A sum of squares for a compass model in a field on a star with four arms

Each site has a spin ½ with Pauli matrices X, Y, Z, and a string is a product of these. Enclose the lowest eigenvalue E₀ of
  (a) H = 4X₁X₂ + 4Y₁Y₃ + 4X₁X₄ + 4Z₁Z₅ − X₁ − X₂ − X₃ − X₄ − X₅
  (b) H = 4X₁X₂ + 4Y₁Y₃ + 4Z₁Z₄ + 4X₁X₅ − 2Y₁ − Y₂ − Y₃ − Y₄ − Y₅

Bounds are rounded outwards (lower ones down, upper ones up). Unless stated otherwise, percentages come from the rounded numbers as printed.

(a) Giving each term its own lowest eigenvalue, E₀ ≥ −21. The aim is to write the energy as a constant plus squares A†A, whose means cannot be negative. H is unchanged by the site permutation (2 4). Average the ground state over the group that this generates, and write ≃ between operators that then have equal means. Then H ≃ 8X₁X₂ + 4Y₁Y₃ + 4Z₁Z₅ − X₁ − 2X₂ − X₃ − X₅. In A†A, two strings with real coefficients leave a cross term only if they commute, and a relative factor i reverses that. Take
  A₁ = 9Y₁Y₃ − 9Z₁Z₅ + 2iZ₁Y₃ − 9iZ₁X₂Y₃ − 7iY₁X₂Z₅ + 7iX₁Y₃Z₅
    A₁†A₁ = 345 − 36X₁ + 288X₁X₂ + 126Z₁Z₅ + 126Y₁Y₃ − 36X₂
  A₂ = 2 − 2X₃ − iY₁Z₃
    A₂†A₂ = 9 − 8X₃ + 4Y₁Y₃
  A₃ = 2 + Z₁Z₅ − 2X₅
    A₃² = 9 + 4Z₁Z₅ − 8X₅
Let W = 2A₁†A₁ + 9A₂†A₂ + 9A₃², and compare it with the energy term by term:
operator | coefficient in W | in 72H
X₁X₂ | 2·288 = 576 | 576
Y₁Y₃ | 2·126 + 9·4 = 288 | 288
Z₁Z₅ | 2·126 + 9·4 = 288 | 288
X₁ | 2·(−36) = −72 | −72
X₂ | 2·(−36) = −72 | −144
X₃ | 9·(−8) = −72 | −72
X₅ | 9·(−8) = −72 | −72
1 | 2·345 + 9·9 + 9·9 = 852 | 0
So 72H ≃ W − 852 − 72X₂. As ⟨W⟩ ≥ 0 and no string's mean exceeds 1 in size, E₀ ≥ (−852 − 72)/72 = −77/6 ≥ −12.8334.

For an upper bound, take these blocks side by side (unnormalized, with Z = 1 on ↑):
  |↑↑↑⟩ + 2|↑↑↓⟩ + 2|↑↓↑⟩ + 3|↑↓↓⟩ − 3|↓↑↑⟩ − 2|↓↑↓⟩ − 2|↓↓↑⟩ − |↓↓↓⟩ on sites 1, 3 and 5, with ⟨X₁⟩ = −7/9, ⟨X₃⟩ = ⟨X₅⟩ = 8/9, ⟨Y₁Y₃⟩ = ⟨Z₁Z₅⟩ = −4/9
  |↑⟩ + |↓⟩ on site 2, with ⟨X₂⟩ = 1
  |↑⟩ + |↓⟩ on site 4, with ⟨X₄⟩ = 1
A term's mean is the product of its parts' means in the blocks. This gives ⟨H⟩ = 4·(−7/9) + 4·(−4/9) + 4·(−7/9) + 4·(−4/9) + 7/9 − 1 − 8/9 − 1 − 8/9 = −115/9 ≤ −12.7777.

Hence −12.8334 ≤ E₀ ≤ −12.7777, a gap of 0.44% of the trial energy's depth below the spectrum's mean (at 0). Numerically (uncertified) E₀ ≈ −12.7980, so the lower bound has 64% of the slack. Of the unrounded lower bound's slack in the ground state, in shares rounded to add up, the squares in turn hold 28%, 36%, 36%, and the leftover terms 0%.

(b) Term by term, E₀ ≥ −22. H is unchanged by the site permutation (2 5). Average the ground state over the group that this generates, and write ≃ between operators that then have equal means. Then H ≃ 8X₁X₂ + 4Y₁Y₃ + 4Z₁Z₄ − 2Y₁ − 2Y₂ − Y₃ − Y₄. Take
  A₁ = 2 + 8X₁X₂ − 2iZ₁X₂ + iX₁Z₅ + 4iZ₁X₂Y₃ − 4iY₁X₂Z₄ + 5X₂X₅
    A₁†A₁ = 130 + 32X₁X₂ + 20X₂X₅ − 32Y₁ + 64Y₁Y₃ + 64Z₁Z₄ + 80X₁X₅ − 16Y₃ + 10X₁X₂Y₅ ≃ 130 + 112X₁X₂ + 20X₂X₅ − 32Y₁ + 64Y₁Y₃ + 64Z₁Z₄ − 16Y₃ + 10X₁Y₂X₅
  A₂ = 1 − Y₄
    A₂² = 2 − 2Y₄
  A₃ = 10 − 8Y₂ + 5iX₁Z₂ − 5X₂X₅
    A₃†A₃ = 214 − 160Y₂ − 100X₂X₅ + 80X₁X₂ − 50X₁Y₂X₅
Let W = 5A₁†A₁ + 40A₂² + A₃†A₃:
operator | in W | in 80H
X₁X₂ | 5·112 + 80 = 640 | 640
Y₁Y₃ | 5·64 = 320 | 320
Z₁Z₄ | 5·64 = 320 | 320
Y₁ | 5·(−32) = −160 | −160
Y₂ | −160 | −160
Y₃ | 5·(−16) = −80 | −80
Y₄ | 40·(−2) = −80 | −80
X₂X₅ | 5·20 − 100 = 0 | 0
X₁Y₂X₅ | 5·10 − 50 = 0 | 0
1 | 5·130 + 40·2 + 214 = 944 | 0
So 80H ≃ W − 944. As ⟨W⟩ ≥ 0, E₀ ≥ −59/5 = −11.8.

For an upper bound, take these blocks side by side:
  (4 + i)|↑↑↑⟩ + (−1 + 6i)|↑↑↓⟩ + (−1 + 4i)|↑↓↑⟩ + (−6 − i)|↑↓↓⟩ + 6|↓↑↑⟩ + 4i|↓↑↓⟩ + 6i|↓↓↑⟩ − 4|↓↓↓⟩ on sites 1, 3 and 4, with ⟨X₁⟩ = 48/53, ⟨Y₁⟩ = ⟨Y₁Y₃⟩ = −10/53, ⟨Y₃⟩ = 1, ⟨Y₄⟩ = 49/53, ⟨Z₁Z₄⟩ = −20/53
  3|↑⟩ + (−3 + i)|↓⟩ on site 2, with ⟨X₂⟩ = −18/19, ⟨Y₂⟩ = 6/19
  3|↑⟩ + (−3 + i)|↓⟩ on site 5, with ⟨X₅⟩ = −18/19, ⟨Y₅⟩ = 6/19
This gives ⟨H⟩ = 4·(48/53)·(−18/19) + 4·(−10/53) + 4·(−20/53) + 4·(48/53)·(−18/19) − 2·(−10/53) − 6/19 − 1 − 49/53 − 6/19 ≤ −11.3068.

Hence −11.8 ≤ E₀ ≤ −11.3068, a gap of 4.4% of the trial energy's depth below the spectrum's mean (at 0). Numerically E₀ ≈ −11.5285, so the lower bound has 55% of the slack. The squares hold 17%, 43%, 40%.